Ground-state bootstrap of a Fermi–Pasta–Ulam–Tsingou chain with fixed ends

On the whole of ℝ⁴, with ħ = 1, H = ½(p_x² + p_y² + p_z² + p_w²) + V and
  V = −0.5[x² + (y − x)² + (z − y)² + (w − z)² + w²] + 0.5[x⁴ + (y − x)⁴ + (z − y)⁴ + (w − z)⁴ + w⁴].
Bound the ground energy E₀ on both sides.

Bounds, including derived ones, are rounded outwards (lower ones down, upper ones up). Widths, growth factors and percentages come from the printed numbers, and keep two significant digits.

Expanded, V = x⁴ − 2x³y + 3x²y² − 2xy³ + y⁴ − 2y³z + 3y²z² − 2yz³ + z⁴ − 2z³w + 3z²w² − 2zw³ + w⁴ − x² + xy − y² + yz − z² + zw − w². The ground state is invariant under (x, y, z, w) → (−x, −y, −z, −w) and (x, y, z, w) → (w, z, y, x). The partial derivatives of V are
  V_x = 4x³ − 6x²y + 6xy² − 2y³ − 2x + y
  V_y = −2x³ + 6x²y − 6xy² + 4y³ − 6y²z + 6yz² − 2z³ + x − 2y + z
  V_z = −2y³ + 6y²z − 6yz² + 4z³ − 6z²w + 6zw² − 2w³ + y − 2z + w
  V_w = −2z³ + 6z²w − 6zw² + 4w³ + z − 2w
Stationarity, ⟨[H, O]⟩ = 0, gives
  O = xp_x: ⟨p_x²⟩ = 4⟨x⁴⟩ − 6⟨x³y⟩ + 6⟨x²y²⟩ − 2⟨xy³⟩ − 2⟨x²⟩ + ⟨xy⟩
  O = yp_y: ⟨p_y²⟩ = −2⟨x³y⟩ + 6⟨x²y²⟩ − 6⟨xy³⟩ + 4⟨y⁴⟩ − 6⟨y³z⟩ + 6⟨y²z²⟩ − 2⟨yz³⟩ + ⟨xy⟩ − 2⟨y²⟩ + ⟨yz⟩
  O = xp_y − yp_x: −2⟨x⁴⟩ + 2⟨x³y⟩ − 2⟨xy³⟩ − 6⟨xy²z⟩ + 6⟨xyz²⟩ − 2⟨xz³⟩ + 2⟨y⁴⟩ + ⟨x²⟩ + ⟨xz⟩ − ⟨y²⟩ = 0
  O = xp_z − zp_x: −4⟨x³z⟩ + 6⟨x²yz⟩ − 2⟨xy³⟩ − 6⟨xyz²⟩ + 4⟨xz³⟩ − 6⟨xz²w⟩ + 6⟨xzw²⟩ − 2⟨xw³⟩ + 2⟨y³z⟩ + ⟨xy⟩ + ⟨xw⟩ − ⟨yz⟩ = 0
  O = yp_w − wp_y: 2⟨x³w⟩ − 6⟨x²yw⟩ + 6⟨xy²w⟩ − 4⟨y³w⟩ + 6⟨y²zw⟩ − 2⟨yz³⟩ − 6⟨yzw²⟩ + 4⟨yw³⟩ + 2⟨z³w⟩ − ⟨xw⟩ + ⟨yz⟩ − ⟨zw⟩ = 0
  O = zp_w − wp_z: 2⟨y³w⟩ − 6⟨y²zw⟩ + 6⟨yz²w⟩ − 2⟨z⁴⟩ + 2⟨z³w⟩ − 2⟨zw³⟩ + 2⟨w⁴⟩ − ⟨yw⟩ + ⟨z²⟩ − ⟨w²⟩ = 0
So E₀ = ⟨ε⟩, with ε = 3x⁴ − 6x³y + 9x²y² − 6xy³ + 3y⁴ − 6y³z + 9y²z² − 6yz³ + 3z⁴ − 6z³w + 9z²w² − 6zw³ + 3w⁴ − 2x² + 2xy − 2y² + 2yz − 2z² + 2zw − 2w².

Every state has ⟨O†O⟩ ≥ 0, and the ground state also has ⟨O†[H, O]⟩ ≥ 0, as O cannot lower its energy. For O = ∂_x + W, with a polynomial W, these are ⟨P⟩ ≥ 0 and ⟨N⟩ ≥ 0, where
  P = xV_x + W² − W_x, N = ½V_xx − 2WV_x + 0.5|∇W|², and likewise in the other variables.

From below:
  O = ∂_x + 0.9x − 0.4y − 0.1z: P₁ = 4x⁴ − 6x³y + 6x²y² − 2xy³ − 1.19x² + 0.28xy − 0.18xz + 0.16y² + 0.08yz + 0.01z² − 0.9
  O = ∂_y − 0.4x + y − 0.4z − 0.1w: P₂ = −2x³y + 6x²y² − 6xy³ + 4y⁴ − 6y³z + 6y²z² − 2yz³ + 0.16x² + 0.2xy + 0.32xz + 0.08xw − y² + 0.2yz − 0.2yw + 0.16z² + 0.08zw + 0.01w² − 1
  O = ∂_z − 0.1x − 0.4y + z − 0.4w: P₃ = −2y³z + 6y²z² − 6yz³ + 4z⁴ − 6z³w + 6z²w² − 2zw³ + 0.01x² + 0.08xy − 0.2xz + 0.08xw + 0.16y² + 0.2yz + 0.32yw − z² + 0.2zw + 0.16w² − 1
  O = ∂_w − 0.1y − 0.4z + 0.9w: P₄ = −2z³w + 6z²w² − 6zw³ + 4w⁴ + 0.01y² + 0.08yz − 0.18yw + 0.16z² + 0.28zw − 1.19w² − 0.9
  ε − 0.5P₁ − 0.5P₂ − 0.5P₃ − 0.5P₄ = x⁴ − 2x³y + 3x²y² − 2xy³ + y⁴ − 2y³z + 3y²z² − 2yz³ + z⁴ − 2z³w + 3z²w² − 2zw³ + w⁴ − 1.49x² + 1.72xy + 0.03xz − 0.08xw − 1.665y² + 1.72yz + 0.03yw − 1.665z² + 1.72zw − 1.49w² + 1.9
This is 0.43 plus a sum of squares, whose exact Gram matrix has size 11.
Hence E₀ ≥ 0.43.

From above:
  O = ∂_x + 3.3x − 0.1y − 0.1z − 0.1w: N₅ = −26.4x⁴ + 40.4x³y + 0.8x³z + 0.8x³w − 40.8x²y² − 1.2x²yz − 1.2x²yw + 14.4xy³ + 1.2xy²z + 1.2xy²w − 0.4y⁴ − 0.4y³z − 0.4y³w + 19.2x² − 13xy − 0.4xz − 0.4xw + 3.2y² + 0.2yz + 0.2yw + 4.46
  O = ∂_y − 0.1x + 3.4y − 0.1w: N₆ = −0.4x⁴ + 14.8x³y − 0.4x³w − 42x²y² + 1.2x²yw + 41.6xy³ − 1.2xy²z − 1.2xy²w + 1.2xyz² − 0.4xz³ − 27.2y⁴ + 40.8y³z + 0.8y³w − 40.8y²z² − 1.2y²zw + 13.6yz³ + 1.2yz²w − 0.4z³w + 3.2x² − 13.2xy + 0.2xz + 0.2xw + 19.6y² − 12.8yz − 0.4yw + 3z² + 0.2zw + 4.79
  O = ∂_z − 0.1x + 3.4z − 0.1w: N₇ = −0.4xy³ + 1.2xy²z − 1.2xyz² + 0.8xz³ − 1.2xz²w + 1.2xzw² − 0.4xw³ + 13.6y³z − 0.4y³w − 40.8y²z² + 1.2y²zw + 40.8yz³ − 1.2yz²w − 27.2z⁴ + 41.6z³w − 42z²w² + 14.8zw³ − 0.4w⁴ + 0.2xy − 0.4xz + 0.2xw + 3y² − 12.8yz + 0.2yw + 19.6z² − 13.2zw + 3.2w² + 4.79
  O = ∂_w − 0.1x − 0.1y − 0.1z + 3.3w: N₈ = −0.4xz³ + 1.2xz²w − 1.2xzw² + 0.8xw³ − 0.4yz³ + 1.2yz²w − 1.2yzw² + 0.8yw³ − 0.4z⁴ + 14.4z³w − 40.8z²w² + 40.4zw³ − 26.4w⁴ + 0.2xz − 0.4xw + 0.2yz − 0.4yw + 3.2z² − 13zw + 19.2w² + 4.46
  −ε − 0.13N₅ − 0.13N₆ − 0.13N₇ − 0.13N₈ = 0.484x⁴ − 1.176x³y − 0.104x³z − 0.052x³w + 1.764x²y² + 0.156x²yz − 1.228xy³ − 0.156xy²z − 0.052xw³ + 0.588y⁴ − 1.02y³z + 1.608y²z² − 1.02yz³ − 0.156yz²w + 0.156yzw² − 0.104yw³ + 0.588z⁴ − 1.228z³w + 1.764z²w² − 1.176zw³ + 0.484w⁴ − 0.912x² + 1.38xy + 0.052xz + 0.052xw − 1.354y² + 1.276yz + 0.052yw − 1.354z² + 1.38zw − 0.912w² − 2.405
This is −3.9 plus a sum of squares, whose exact Gram matrix has size 11.
Hence E₀ ≤ 3.9.

Give weight 1 to x, y, z and w and weight 2 to each momentum. Both conditions, for all O up to a total weight, and stationarity, for products of two such O, form a semidefinite program in the moments. Its least and greatest ⟨H⟩ bound E₀, and its duals are checked exactly. The width between the bounds is relative to the zero-point energy, E₀ − min V ≈ 2.42.

constraints | free moments | lower | upper | width | seconds
⟨V⟩ with position moments only | 25 | −0.6251 | none | — | 0.03
weight 2, without ⟨O†[H, O]⟩ ≥ 0 | 23 | 0.51 | none | — | 0.04
weight 2 (19 operators) | 23 | 0.51 | 3.35 | 1.2 | 0.06
weight 3 (55 operators) | 79 | 1.862 | 2.10 | 0.098 | 0.6
weight 4 (140 operators) | 209 | 1.88219 | 1.8878 | 0.0023 | 13

Trial states give E₀ ≤ 2.24 (Hartree product) and E₀ ≤ 1.88247 (15 oscillator states a variable). The bootstrap's upper bound passes the first at weight 3.

With constraints left out at weight 3, each bound's distance from the opposite end of the best interval, [1.88219, 1.88247], grows by the factor in brackets:

restriction | lower | upper
momenta appear in no product | 1.846 (×1.8) | 3.10 (×5.6)
no O above weight 2 mixes variables | 1.29 (×29) | 2.80 (×4.2)
⟨O†O⟩ only without momenta | −0.51 (×120) | 3.12 (×5.7)
⟨O†[H, O]⟩ ≥ 0 only to weight 2, stationarity kept | 0.51 (×67) | 3.35 (×6.7)
no O of weight 3 acts on x or w | 0.96 (×45) | 3.01 (×5.2)

The same constraints bound other means. The further columns are uncertified.

mean of | certified at weight 3 | a loose optimum at weight 2, without ⟨O†[H, O]⟩ ≥ 0 | Hartree product state
x² | [0.359, 0.431] | 0.6625 | 0.31
y² | [0.37, 0.49] | 0.77 | 0.25
xy | [0.123, 0.199] | 0.32 | 0 within 10⁻⁴
yw | [0.050, 0.133] | 0.20 | 0 within 10⁻⁴
x⁴ | [0.384, 0.461] | 0.4444 | 0.25
p_x² | [0.783, 0.881] | 0.47 | 0.84

The loose optimum has ⟨x⁴⟩/⟨x²⟩² = 1.01, while the true ratio is in [2.0, 3.6]. A Gaussian with variances 0.29, 0.25, 0.25 and 0.29 gives E₀ ≤ 2.285, above the best upper bound by 17% of the zero-point energy. The harmonic approximation min V + ½Σω, with min V ≈ −0.536 and ω ≈ 0.62, 1.27, 1.89, 2.56, gives 2.634, which is provably too high.